Exact dimer ground states of a spin-½ chain with two dimers per cell

Each cell n ∈ ℤ has spins aₙ, bₙ, cₙ and dₙ of length ½ (ħ = 1), in that order. With Tₙ = aₙ + bₙ and Uₙ = cₙ + dₙ,

H = D + λV, D = Σₙ [0.5 Tₙ² + 0.5 Uₙ²], V = Σₙ [dₙ·Tₙ + 2 bₙ·Uₙ − cₙ₊₁·Uₙ].

Singlets on these dimers have energy 0. Bracket the range −λ₋ ≤ λ ≤ λ₊ in which no state is lower.

Bounds are rounded outwards (lower ones down, upper ones up), but values after ≈ are rounded to the nearest. Percentages come from the printed bounds.

If C is a spin, or a sum of spins, outside a dimer of total spin T, and has length at most ℓ, then −r T²/2 ≤ C·T ≤ ℓ T²/2, with r = 1 for ℓ = ½ and ℓ + 1 otherwise, the triplet being the worst case. H ≥ 0 as long as each dimer's term in D pays for its terms in λV.

For λ > 0, the terms of V, grouped by dimer, obey dₙ·Tₙ ≥ −Tₙ²/2 and 2 bₙ·Uₙ − cₙ₊₁·Uₙ ≥ −(2 + 1/2) Uₙ²/2, so λ₊ ≥ 2/5. H is also the sum of the translates of

0.5 T₂² + 0.125 U₁² + 0.375 U₂² + λ[d₂·T₂ + 2 b₂·U₂ − c₂·U₁],

which on c₁…d₂ first turns negative at |λ| = 0.5833 for total spin 0, 0.5434 for 1 and 0.5386 for 2 (and no sooner for any other), so λ₊ ≥ 0.538.

Any state with ⟨λV⟩ < 0 wins once |λ| > ⟨D⟩/|⟨V⟩|. Trial states that gained little or nothing are left out. As a product state that repeats every cell, couple b₁ with d₁ to a singlet, so that ⟨b₁·d₁⟩ = −3/4; point a₁, c₁ up. Per cell this has ⟨D⟩ = 3/2 and ⟨V⟩ = −5/2, so λ₊ ≤ 3/5. The best state of a finite run, with singlets elsewhere, gives λ₊ ≤ 0.5842 on a₁…d₂ (total spin 1) and 0.5721 on a₁…d₃ (2). Matrix-product states of bond dimension χ give λ₊ ≤ 1.4761/2.6455 ≤ 0.558 (χ = 4) and 1.4266/2.5658 ≤ 0.5561 (χ = 8). Sharing each term among its copies in a cluster, equally or optimally, gives these lower bounds on λ₊:

best cluster tried of each length | equal shares | optimized | short of 0.5561 by | time
c₁…d₂ | 0.434 | 0.538 | 3.3% | 0.03 s
a₁…c₂ | 0.4429 | 0.5537 | 0.43% | 0.02 s
a₁…d₂ | 0.520 | 0.5545 | 0.29% | 0.05 s
a₁…a₃ | 0.520 | 0.5545 | 0.29% | 0.07 s
d₁…a₄ | 0.520 | 0.5545 | 0.29% | 0.1 s
a₁…c₃ | 0.483 | 0.5551 | 0.18% | 0.6 s
a₁…d₃ | 0.536 | 0.5554 | 0.13% | 3 s

So 0.5554 ≤ λ₊ ≤ 0.5561. The lower bound comes from the row a₁…d₃, and the upper from the state with χ = 8, by separate certificates that are not printed.

For λ < 0, the terms of −V, grouped by dimer, obey −dₙ·Tₙ ≥ −(1/2) Tₙ²/2 and cₙ₊₁·Uₙ − 2 bₙ·Uₙ ≥ −(1 + 1) Uₙ²/2, so λ₋ ≥ 1/2. H is also the sum of the translates of

0.5 T₂² + 0.3 U₁² + 0.2 U₂² + λ[d₂·T₂ + 2 b₂·U₂ − c₂·U₁],

which on c₁…d₂ first turns negative at |λ| = 0.6667 for total spin 0, 0.6503 for 1, 0.8883 for 2 and 2.0000 for 3, so λ₋ ≥ 0.65.

As a product state that repeats every two cells, couple b₁ + c₁ (spin 1) with a₁ to total spin ½, pointing up, so that, for example, ⟨a₁·b₁⟩ = −1/2, ⟨bᶻ₁⟩ = 1/3 and ⟨aᶻ₁⟩ = −1/6; likewise b₂ + c₂ with a₂, pointing down; point d₁ up and d₂ down. Per cell this has ⟨D⟩ = 7/6 and ⟨V⟩ = 43/36, so λ₋ ≤ 42/43 ≈ 0.9767. Finite runs give λ₋ ≤ 0.8218 on a₁…d₂ (total spin 1) and 0.7559 on a₁…d₃ (1). Matrix-product states give λ₋ ≤ 1.0612/1.4682 ≤ 0.7228 (χ = 4), 0.8787/1.2916 ≤ 0.6804 (χ = 8) and 0.8266/1.2188 ≤ 0.6783 (χ = 16). The shares printed above for c₁…d₂ are rounded, so its optimized bound below is higher. Clusters give these lower bounds on λ₋:

best cluster tried of each length | equal shares | optimized | short of 0.6783 by | time
c₁…d₂ | 0.624 | 0.651 | 4.0% | 0.02 s
b₁…d₂ | 0.503 | 0.654 | 3.6% | 0.03 s
a₁…d₂ | 0.575 | 0.662 | 2.4% | 0.05 s
a₁…a₃ | 0.575 | 0.662 | 2.4% | 0.07 s
c₁…d₃ | 0.584 | 0.667 | 1.7% | 0.2 s
b₁…d₃ | 0.547 | 0.6679 | 1.5% | 0.5 s
a₁…d₃ | 0.609 | 0.6711 | 1.1% | 3 s

So 0.6711 ≤ λ₋ ≤ 0.6783. The lower bound comes from the row a₁…d₃, and the upper from the state with χ = 16, by separate certificates that are not printed.